Three charges: a lower bound from the local energy, built term by term

Particles 1, 2 and 3 move with masses 1, 1 and 0.25 and charges −1, −2 and 4, and their centre of mass is at rest. The distances of 1 and 2 from 3 are a and b, and from each other u. Throughout, ∇² stands for Σ∇ᵢ²/mᵢ and ∇f·∇g for Σ∇ᵢf·∇ᵢg/mᵢ, summed over the moving particles. E is the ground-state energy. In units with ħ = 1, in which the Coulomb energy of unit charges at unit distance is 1,
  H = −∇²/2 + V, with V = −4/a − 8/b + 2/u.
A large variational calculation gives E ≈ −7.28508 (computed), and the continuum starts at −6.4. The task is to prove a lower bound without a basis set.

The configurations are |a − b| ≤ u ≤ a + b. The cosines of the triangle's angles at 1, 2 and 3 are c₁ = (a² + u² − b²)/(2au), c₂ = (b² + u² − a²)/(2bu) and c = (a² + b² − u²)/(2ab). The lowest state is unique and has no nodes, so it is a function of a, b and u. With Δ = ∇²,
  |∇a|² = 5, |∇b|² = 5, |∇u|² = 2, ∇a·∇b = 4c, ∇a·∇u = c₁, ∇b·∇u = c₂, Δa = 10/a, Δb = 10/b, Δu = 4/u.

The local energy of φ = exp(−S) is
  W = Hφ/φ = V + ΔS/2 − |∇S|²/2.
For any state ψ of this form, integration by parts gives ⟨ψ|H − W|ψ⟩ = ∫|∇ψ − ψ∇φ/φ|²/2 ≥ 0, so E ≥ inf W (Barta's inequality). Here S must be finite inside the region. It may have cusps, but no kink across a surface, which would add a delta function to W. W is concave in the coefficients of S, so optimizing them is a convex problem with one constraint for each configuration, and only a few constraints are active. Adding a multiple of f to S changes W at the rate Δf/2 − ∇S·∇f. It can raise the best bound by at most its coefficient times the sum of these rates, weighted by the active constraints' Lagrange multipliers. Limits are for ε → 0⁺. Where W diverges, the constraint is that its leading coefficient is not negative, and the rates are those of that coefficient. The rates use the printed coefficients. Multipliers and optimized values are only computed. The multipliers add up to 1, apart from those where W diverges, and negligible ones are left out. “Proved” means that W ≥ the bound, with its denominators cleared, was verified rigorously for all configurations by Bernstein subdivision. Proved bounds are rounded down, and the gaps and their percentages come from the bounds and E as printed.

Start with S = αa + βb + γu, for which
  W = (5α − 4)/a + (5β − 8)/b + 2(γ + 1)/u − 5α²/2 − 5β²/2 − γ² − 4αβc − αγc₁ − βγc₂.
With γ = 0, β = 1.6 and α = 0.8, E ≥ −13.2 is proved, which leaves a gap of 5.9 to the computed E.
At the optimum, the active constraints are:
  (1) a = 1, b = 1/ε + 1, u = 1/ε (particle 2 far away, in line on the same side of 3): W → −5α²/2 − 4αβ + αγ − 5β²/2 − βγ − γ² + 5α − 4, multiplier 0.5
  (2) a = 1/ε + 1, b = 1, u = 1/ε (particle 1 far away, in line on the same side of 3): W → −5α²/2 − 4αβ − αγ − 5β²/2 + βγ − γ² + 5β − 8, multiplier 0.5
  (3) a = 1 + ε, b = ε, u = 1 (particle 2 at 3, in line on the same side of 3): εW → 5β − 8, multiplier 1.7
  (4) a = ε, b = 1 + ε, u = 1 (particle 1 at 3, in line on the same side of 3): εW → 5α − 4, multiplier 1.6
Constraint (1) lies on a = ℓ, b = 1/ε + ℓ, u = 1/ε for some ℓ, where
  W → (5α − 4)/ℓ − 5(α + 0.8β − 0.2γ)²/2 − 9(β + γ)²/10.

Each new term comes from a scan of simple ones, with constants sized from the variational wave function. Every candidate in turn is added, with all the coefficients roughly optimized, and one is picked by how much of the gap it closes, with a penalty for a long Δf. The other candidates shown are sampled afterwards, favouring those that gain, but leaving out any that beat it or nearly tie. Pairs of the candidates shown are tried too, though some may be skipped. A pair is kept only if it looks clearly better than those tried that include the term picked and have no tiny coefficient. The search also tries dropping a term that it added earlier, or changing any constant in it. These tries are reported only when they are adopted.

Round 1. About 190 candidates are tried for a term δf, including these:
  f = (a − b)/(1 + a + b), Δf = 10/(a(1 + a + b)) − 10/(b(1 + a + b)) − 10(a − b)/(a(1 + a + b)²) − 10(a − b)/(b(1 + a + b)²) + 4(5 + 4c)(a − b)/(1 + a + b)³.
  f = ab/(a + b), Δf = 2(5a⁴ + 4a³b + 4ab³ − 4abu² + 5b⁴)/(ab(a + b)³).
  f = (a − b)/(3 + a + b), Δf = 10/(a(3 + a + b)) − 10/(b(3 + a + b)) − 10(a − b)/(a(3 + a + b)²) − 10(a − b)/(b(3 + a + b)²) + 4(5 + 4c)(a − b)/(3 + a + b)³.
Two more from the sample are left out, because their weighted sums of rates are unreliable.
With all the coefficients optimized again:
  f | rates at (1), (2), (3), (4) | weighted sum | best δ | bound
  (a − b)/(1 + a + b) | 0, 0, −3.8, 3.8 | −0.38 | no gain (meaning under about 1% of what is left to gain)
  ab/(a + b) | −5.4, −6.2, 5, 5 | 11 | 0.12 | −12.0
  (a − b)/(3 + a + b) | 0, 0, −1.6, 1.6 | −0.16 | no gain
Keep ab/(a + b), so that S = αa + βb + γu + δab/(a + b).
With δ = 0.12, γ = 0.2, β = 1.48 and α = 0.7, E ≥ −12.2 is proved, which leaves a gap of 4.9.
At the optimum, the active constraints are:
  (1) a = 1/ε, b = 1/ε² + 1/ε, u = 1/ε² (both far away, in line on the same side of 3): W → −5α²/2 − 4αβ + αγ − 5αδ − 5β²/2 − βγ − 4βδ − γ² + γδ − 5δ²/2, multiplier 1
  (2) a = ε, b = 0.233ε, u = 1.233ε (both at 3, in line on opposite sides of 3): the coefficient of 1/ε in W, multiplier 0.46
  (3) a = 0.13ε, b = ε, u = 1.13ε (both at 3, in line on opposite sides of 3): the coefficient of 1/ε in W, multiplier 0.19

Round 2. About 190 candidates are tried for a term ηf, including these:
  f = 1/(3 + a + u), Δf = −10/(a(3 + a + u)²) − 4/(u(3 + a + u)²) + 2(7 + 2c₁)/(3 + a + u)³.
  f = ln(1 + a + b), Δf = 10/(a(1 + a + b)) + 10/(b(1 + a + b)) − 2(5 + 4c)/(1 + a + b)².
  f = ln(10 + a + b), Δf = 10/(a(10 + a + b)) + 10/(b(10 + a + b)) − 2(5 + 4c)/(10 + a + b)².
  f = ln(0.3 + b), Δf = 10/(b(0.3 + b)) − 5/(0.3 + b)².
  f = ln(1 + b), Δf = 10/(b(1 + b)) − 5/(1 + b)².
  f = (u − a)²/(3 + a + u), Δf = −20(u − a)/(a(3 + a + u)) + 8(u − a)/(u(3 + a + u)) + 2(7 − 2c₁)/(3 + a + u) − 10(u − a)²/(a(3 + a + u)²) − 4(u − a)²/(u(3 + a + u)²) + 12(u − a)/(3 + a + u)² + 2(7 + 2c₁)(u − a)²/(3 + a + u)³.
  f = (a − b)/(5 + u), Δf = 10/(a(5 + u)) − 10/(b(5 + u)) − 4(a − b)/(u(5 + u)²) + 2(c₂ − c₁)/(5 + u)² + 4(a − b)/(5 + u)³.
With all the coefficients optimized again:
  f | rates at (1), (2), (3) | weighted sum | best η | bound
  1/(3 + a + u) | 0, −0.74, −4.5 | −1.2 | −8.7 | −9.3
  ln(1 + a + b) | 0, 26, 43 | 20 | 0.48 | −8.9
  ln(10 + a + b) | 0, 2.6, 4.3 | 2.0 | 8.6 | −10.3
  ln(0.3 + b) | 0, 72, 17 | 36 | 0.19 | −10.4
  ln(1 + b) | 0, 21, 5 | 11 | 0.81 | −10.5
  (u − a)²/(3 + a + u) | 28, 0, 0 | 28 | 0.021 | −11.8
  (a − b)/(5 + u) | 0, −3.3, 6.7 | −0.25 | no gain
Keep ln(1 + a + b), so that S = αa + βb + γu + δab/(a + b) + η ln(1 + a + b).
With η = 0.5, δ = 0.77, γ = 0.7, β = 0.95 and α = 0.22, E ≥ −8.97 is proved, which leaves a gap of 1.7.
At the optimum, the active constraints are:
  (1) a = 0.79, b = 0.37, u = 0.84 (85° apart as seen from 3): multiplier 0.35
  (2) a = 0.47, b = 2.02, u = 1.55 (in line on the same side of 3): multiplier 0.31
  (3) a = 1.44, b = 0.37, u = 1.21 (46° apart as seen from 3): multiplier 0.26
  (4) a = 1/ε, b = 1/ε² + 1/ε, u = 1/ε² (both far away, in line on the same side of 3): W → −5α²/2 − 4αβ + αγ − 5αδ − 5β²/2 − βγ − 4βδ − γ² + γδ − 5δ²/2, multiplier 0.08

Round 3. About 180 candidates are tried for a term ζf, including these:
  f = au/(a + b + u), Δf = 4a/(u(a + b + u)) + 10u/(a(a + b + u)) + 2c₁/(a + b + u) − 2a(4 + c₁ + c₂)/(a + b + u)² − 10au/(b(a + b + u)²) − 2u(10 + 4c + c₁)/(a + b + u)² + 4au(6 + 4c + c₁ + c₂)/(a + b + u)³.
  f = au/(a + u), Δf = 2(2a⁴ + a³u − ab²u + au³ + 5u⁴)/(au(a + u)³).
  f = ab/(1 + a + b), Δf = 10a/(b(1 + a + b)) + 10b/(a(1 + a + b)) + 8c/(1 + a + b) − 4a(5 + 2c)/(1 + a + b)² − 4b(5 + 2c)/(1 + a + b)² + 4ab(5 + 4c)/(1 + a + b)³.
  f = au/(1 + a + u), Δf = 4a/(u(1 + a + u)) + 10u/(a(1 + a + u)) + 2c₁/(1 + a + u) − 2a(4 + c₁)/(1 + a + u)² − 2u(10 + c₁)/(1 + a + u)² + 2au(7 + 2c₁)/(1 + a + u)³.
  f = ln(5 + (a − b)²), Δf = 20(a − b)/(a(5 + (a − b)²)) − 20(a − b)/(b(5 + (a − b)²)) + 4(5 − 4c)/(5 + (a − b)²) + 8(4c − 5)(a − b)²/(5 + (a − b)²)².
  f = (a − b)²/(0.5 + u), Δf = 20(a − b)/(a(0.5 + u)) − 20(a − b)/(b(0.5 + u)) + 4(5 − 4c)/(0.5 + u) − 4(a − b)²/(u(0.5 + u)²) + 4(a − b)(c₂ − c₁)/(0.5 + u)² + 4(a − b)²/(0.5 + u)³.
With all the coefficients optimized again:
  f | rates at (1), (2), (3), (4) | weighted sum | best ζ | bound
  au/(a + b + u) | −0.52, 0.31, −1.6, −4.0 | −0.82 | −0.43 | −8.79
  au/(a + u) | −0.18, −0.23, −1.0, −8.1 | −1.0 | −0.33 | −8.80
  ab/(1 + a + b) | 1.0, 0.55, 1.4, −8.1 | 0.24 | 0.57 | −8.86
  au/(1 + a + u) | 0.16, 0.13, −0.88, −8.1 | −0.78 | −0.31 | −8.84
  ln(5 + (a − b)²) | 1.2, −4.0, −2.5, 0 | −1.5 | −0.27 | −8.66
  (a − b)²/(0.5 + u) | 5.0, −15, −9.0, −1.4 | −5.4 | −0.16 | −8.26
Keep (a − b)²/(0.5 + u), so that S = αa + βb + γu + δab/(a + b) + η ln(1 + a + b) + ζ(a − b)²/(0.5 + u).
With ζ = −0.16, η = 0.3, δ = 0.02, γ = 0.6, β = 1.28 and α = 0.5, E ≥ −8.29 is proved, which leaves a gap of 1.0.
At the optimum, the active constraints are:
  (1) a = 1.06, b = 0.52, u = 1.02 (71° apart as seen from 3): multiplier 0.77
  (2) a = 0.63, b = 3.02, u = 2.39 (in line on the same side of 3): multiplier 0.23
  (3) a = ε + ε², b = ε², u = ε (both at 3, in line on the same side of 3): ε²W → 5β + 5δ + 5η − 8, multiplier 0.14
  (4) a = ε², b = ε + ε², u = ε (both at 3, in line on the same side of 3): ε²W → 5α + 5δ + 5η − 4, multiplier 0.024

Round 4. The term ab/(a + b) now adds little, as the others alone can reach −8.27.
Drop it, so that S = αa + βb + γu + η ln(1 + a + b) + ζ(a − b)²/(0.5 + u).
With ζ = −0.16, η = 0.31, γ = 0.5, β = 1.29 and α = 0.5, E ≥ −8.29 is proved, which leaves a gap of 1.0.
At the optimum, the active constraints are:
  (1) a = 1.14, b = 0.57, u = 1.07 (68° apart as seen from 3): multiplier 0.81
  (2) a = 0.47, b = 2.32, u = 1.85 (in line on the same side of 3): multiplier 0.19
  (3) a = ε + ε², b = ε², u = ε (both at 3, in line on the same side of 3): ε²W → 5β + 5η − 8, multiplier 0.22
  (4) a = ε², b = ε + ε², u = ε (both at 3, in line on the same side of 3): ε²W → 5α + 5η − 4, multiplier 0.015

Round 5. About 180 candidates are tried for a term δf, including these:
  f = (a − b)²/(3 + a + b)³, Δf = 20(a − b)/(a(3 + a + b)³) − 20(a − b)/(b(3 + a + b)³) + 4(5 − 4c)/(3 + a + b)³ − 30(a − b)²/(a(3 + a + b)⁴) − 30(a − b)²/(b(3 + a + b)⁴) + 24(5 + 4c)(a − b)²/(3 + a + b)⁵.
  f = ab/(5 + a + b + u), Δf = 10a/(b(5 + a + b + u)) + 10b/(a(5 + a + b + u)) + 8c/(5 + a + b + u) − 2a(10 + 4c + c₂)/(5 + a + b + u)² − 4ab/(u(5 + a + b + u)²) − 2b(10 + 4c + c₁)/(5 + a + b + u)² + 4ab(6 + 4c + c₁ + c₂)/(5 + a + b + u)³.
  f = abu/(2 + a + b + u)³.
  f = au/(1 + a + u)², Δf = 4a/(u(1 + a + u)²) + 10u/(a(1 + a + u)²) + 2c₁/(1 + a + u)² − 4a(4 + c₁)/(1 + a + u)³ − 4u(10 + c₁)/(1 + a + u)³ + 6au(7 + 2c₁)/(1 + a + u)⁴.
  f = (u − a)²/(0.3 + b), Δf = −20(u − a)/(a(0.3 + b)) + 8(u − a)/(u(0.3 + b)) + 2(7 − 2c₁)/(0.3 + b) − 10(u − a)²/(b(0.3 + b)²) + 4(4c − c₂)(u − a)/(0.3 + b)² + 10(u − a)²/(0.3 + b)³.
  f = ab/(1 + a + b).
  f = ln(5 + u²), Δf = 12/(5 + u²) − 8u²/(5 + u²)².
With all the coefficients optimized again:
  f | rates at (1), (2), (3), (4) | weighted sum | best δ | bound
  (a − b)²/(3 + a + b)³ | 0.067, −0.079, 0, 0 | 0.039 | 1.8 | −8.22
  ab/(5 + a + b + u) | 0.016, 0.51, 0, 0 | 0.11 | 0.45 | −8.22
  abu/(2 + a + b + u)³ | −0.033, −0.0014, 0, 0 | −0.027 | −6.0 | −8.15
  au/(1 + a + u)² | −0.21, −0.10, 0, 0 | −0.19 | −0.31 | −8.23
  (u − a)²/(0.3 + b) | 5.7, 4.1, 0, 0 | 5.4 | 0.043 | −8.16
  ab/(1 + a + b) | −0.52, 0.70, 0, 0 | −0.29 | −0.088 | −8.25
  ln(5 + u²) | 0.27, −0.13, 0, 0 | 0.19 | 1.7 | −8.05
Keep ln(5 + u²), so that S = αa + βb + γu + η ln(1 + a + b) + ζ(a − b)²/(0.5 + u) + δ ln(5 + u²).
With δ = 1.7, ζ = −0.18, η = 0.34, γ = −0.16, β = 1.27 and α = 0.47, E ≥ −8.08 is proved, which leaves a gap of 0.79.
At the optimum, the active constraints are:
  (1) a = 1.9, b = 0.66, u = 1.82 (73° apart as seen from 3): multiplier 0.57
  (2) a = 0.65, b = 0.37, u = 0.62 (69° apart as seen from 3): multiplier 0.26
  (3) a = 0.54, b = 3.04, u = 2.5 (in line on the same side of 3): multiplier 0.17
  (4) a = ε + ε², b = ε², u = ε (both at 3, in line on the same side of 3): ε²W → 5β + 5η − 8, multiplier 0.068
  (5) a = ε², b = ε + ε², u = ε (both at 3, in line on the same side of 3): ε²W → 5α + 5η − 4, multiplier 0.0036

Round 6. About 180 candidates are tried for a term κf, including these:
  f = ln(2 + a + b + u), Δf = 10/(a(2 + a + b + u)) + 10/(b(2 + a + b + u)) + 4/(u(2 + a + b + u)) − 2(6 + 4c + c₁ + c₂)/(2 + a + b + u)².
  f = au/(a + u).
  f = bu/(a + b + u), Δf = 4b/(u(a + b + u)) + 10u/(b(a + b + u)) + 2c₂/(a + b + u) − 10bu/(a(a + b + u)²) − 2b(4 + c₁ + c₂)/(a + b + u)² − 2u(10 + 4c + c₂)/(a + b + u)² + 4bu(6 + 4c + c₁ + c₂)/(a + b + u)³.
  f = (u − a)²/(1 + b)², Δf = −20(u − a)/(a(1 + b)²) + 8(u − a)/(u(1 + b)²) + 2(7 − 2c₁)/(1 + b)² − 20(u − a)²/(b(1 + b)³) + 8(4c − c₂)(u − a)/(1 + b)³ + 30(u − a)²/(1 + b)⁴.
  f = (b − u)²/(3 + b + u)³, Δf = 20(b − u)/(b(3 + b + u)³) − 8(b − u)/(u(3 + b + u)³) + 2(7 − 2c₂)/(3 + b + u)³ − 30(b − u)²/(b(3 + b + u)⁴) − 12(b − u)²/(u(3 + b + u)⁴) − 36(b − u)/(3 + b + u)⁴ + 12(7 + 2c₂)(b − u)²/(3 + b + u)⁵.
  f = (u − a)²/(0.3 + b)², Δf = −20(u − a)/(a(0.3 + b)²) + 8(u − a)/(u(0.3 + b)²) + 2(7 − 2c₁)/(0.3 + b)² − 20(u − a)²/(b(0.3 + b)³) + 8(4c − c₂)(u − a)/(0.3 + b)³ + 30(u − a)²/(0.3 + b)⁴.
With all the coefficients optimized again:
  f | rates at (1), (2), (3), (4), (5) | weighted sum | best κ | bound
  ln(2 + a + b + u) | −0.66, 2.0, −1.0, 2.5, 2.5 | 0.15 | 1.4 | −7.93
  au/(a + u) | −0.89, 0.090, −0.19, 0, 5 | −0.50 | no gain
  bu/(a + b + u) | −0.64, 0.59, −2.2, 2.5, −1.3 | −0.42 | −0.20 | −8.01
  (u − a)²/(1 + b)² | 1.7, 2.8, 1.4, 0, 0 | 1.9 | 0.15 | −7.82
  (b − u)²/(3 + b + u)³ | 0.083, 0.095, −0.0039, 0, 0 | 0.071 | 2.0 | −7.94
  (u − a)²/(0.3 + b)² | 5.1, 12, 2.6, 0, 0 | 6.5 | 0.026 | −7.92
Keep (u − a)²/(1 + b)², so that S = αa + βb + γu + η ln(1 + a + b) + ζ(a − b)²/(0.5 + u) + δ ln(5 + u²) + κ(u − a)²/(1 + b)².
With κ = 0.15, δ = 1.6, ζ = −0.184, η = 0.35, γ = −0.16, β = 1.26 and α = 0.46, E ≥ −7.85 is proved, which leaves a gap of 0.56.

So far, S = 0.46a + 1.26b − 0.16u + 0.35 ln(1 + a + b) − 0.184(a − b)²/(0.5 + u) + 1.6 ln(5 + u²) + 0.15(u − a)²/(1 + b)²
gives E ≥ −7.85. The gap is 9.6% of the first one, and 64% of the binding energy. Optimized, all the terms give −7.82, and leaving out one that was added earlier would give:
  without ln(1 + a + b): −13.1
  without (a − b)²/(0.5 + u): −13.1
  without ln(5 + u²): −8.03

The search went further. Those steps are left out, as each gained little or was not proved, but they did lead to a better bound. The best one proved is E ≥ −7.7, which leaves a gap of 0.41, and comes from
  S = 0.423a + 1.274b − 0.05u + 0.4 ln(1 + a + b) − 0.21(a − b)²/(0.5 + u) + 1.3 ln(5 + u²) + 0.24(u − a)²/(1 + b)² − 0.8bu/(1 + b + u)² + 0.02 ln(0.3 + a + b − u).